Temple and Schur bounds for Cr₄ as a butterfly

All 4 sites are Cr³⁺ (s = 3/2). H = Σ J Sᵢ·Sⱼ over 5 bonds (model values, cm⁻¹):
J = 5 on 1–4
J = 4 on 1–2, 1–3, 2–3
J = 3 on 2–4
Bound E(S), the lowest energy of total spin S, and find the ground state's spin.

Bounds are rounded outwards (lower ones down, upper ones up), and the terms of Schur's sum are rounded up. Errors and differences come from the printed numbers.

With S(…) summing spins, H is H₀ = 4 S₁·S(3,4) + 4 S(1,3,4)·S₂ plus V = S₁·S₄ − S₂·S₄. If S(3,4) and S(1,3,4) have spins a and b, H₀ has Kambe's levels ε = −2 a(a+1) + 2 S(S+1) − 15. Piece by piece,
  S₁·S₄ ≥ −(3/2)×(3/2 + 1) = −3.75
  −S₂·S₄ ≥ −(3/2)×(3/2) = −2.25
So V ≥ −3.75 − 2.25 = −6.

By Weyl, a sector's nth level is at least its nth ε − 6; ρ is this bound for n = 2. Its first Kambe state has ⟨H⟩ = η ≥ E, where each bond of V adds J × projection factors × the dot product of the groups it joins. V's squared elements w to other states follow from 6j symbols, and only nonzero ones are listed. Temple gives E ≥ η − Σw/(ρ − η) if η < ρ. The Schur complement gives E ≥ L if L < ρ and Σ w/(ε − 6 − L) ≤ η − L.

S = 0, 4 multiplets: (a, b) = (3, 3/2) at ε = −39, (2, 3/2) at −27, (1, 3/2) at −19, (0, 3/2) at −15.
  η = −39 + 1×(1/2)×(−6) − 1×(4/5)×(−15/4) = −39, and ρ = −33.
  To (2, 3/2) at −27: w = (1 + 1)²×63/80 = 3.15
  Temple: E ≥ −39 − 3.15/6 ≥ −39.525.
  Schur: L = −39.486 works, as 3.15/6.486 ≤ 0.4857 ≤ 0.486.

S = 1, 9 multiplets: (a, b) = (3, 3/2) at ε = −35, (3, 5/2) at −35, (2, 1/2) at −23, (2, 3/2) at −23, …
  η = −35 + 1×(1/2)×(−6) − 1×(4/5)×(−11/4) = −35.8. The lowest ε is degenerate, so Weyl's E ≥ −41 stands.

Diagonalization certifies −39.26752 ≤ E(0) ≤ −39.26751. Errors from that upper end, relative to η − E ≈ −39 + 39.26751 = 0.26751, with Schur and Ritz keeping the lowest Kambe states exactly:
  Weyl: ≥ −45 (2143%)
  Temple: ≥ −39.525 (96.3%)
  1 state: ≥ −39.486 (82%), ≤ −39 (100%)
  2 states: ≥ −39.2716 (1.5%), ≤ −39.256 (4.3%)
  3 states: ≥ −39.26766 (0.056%), ≤ −39.26709 (0.16%)

For other spins Weyl gives E(2) ≥ −33 from (3, 3/2), E(3) ≥ −21 from (3, 3/2), E(4) ≥ −5 from (3, 5/2), and no less for the rest. That leaves S = 0 and 1 open. With every sector diagonalized, E(0) ≤ −39.26751 and any other spin has E ≥ −36.3422, so 0 is lowest, by at least 2.92531 cm⁻¹.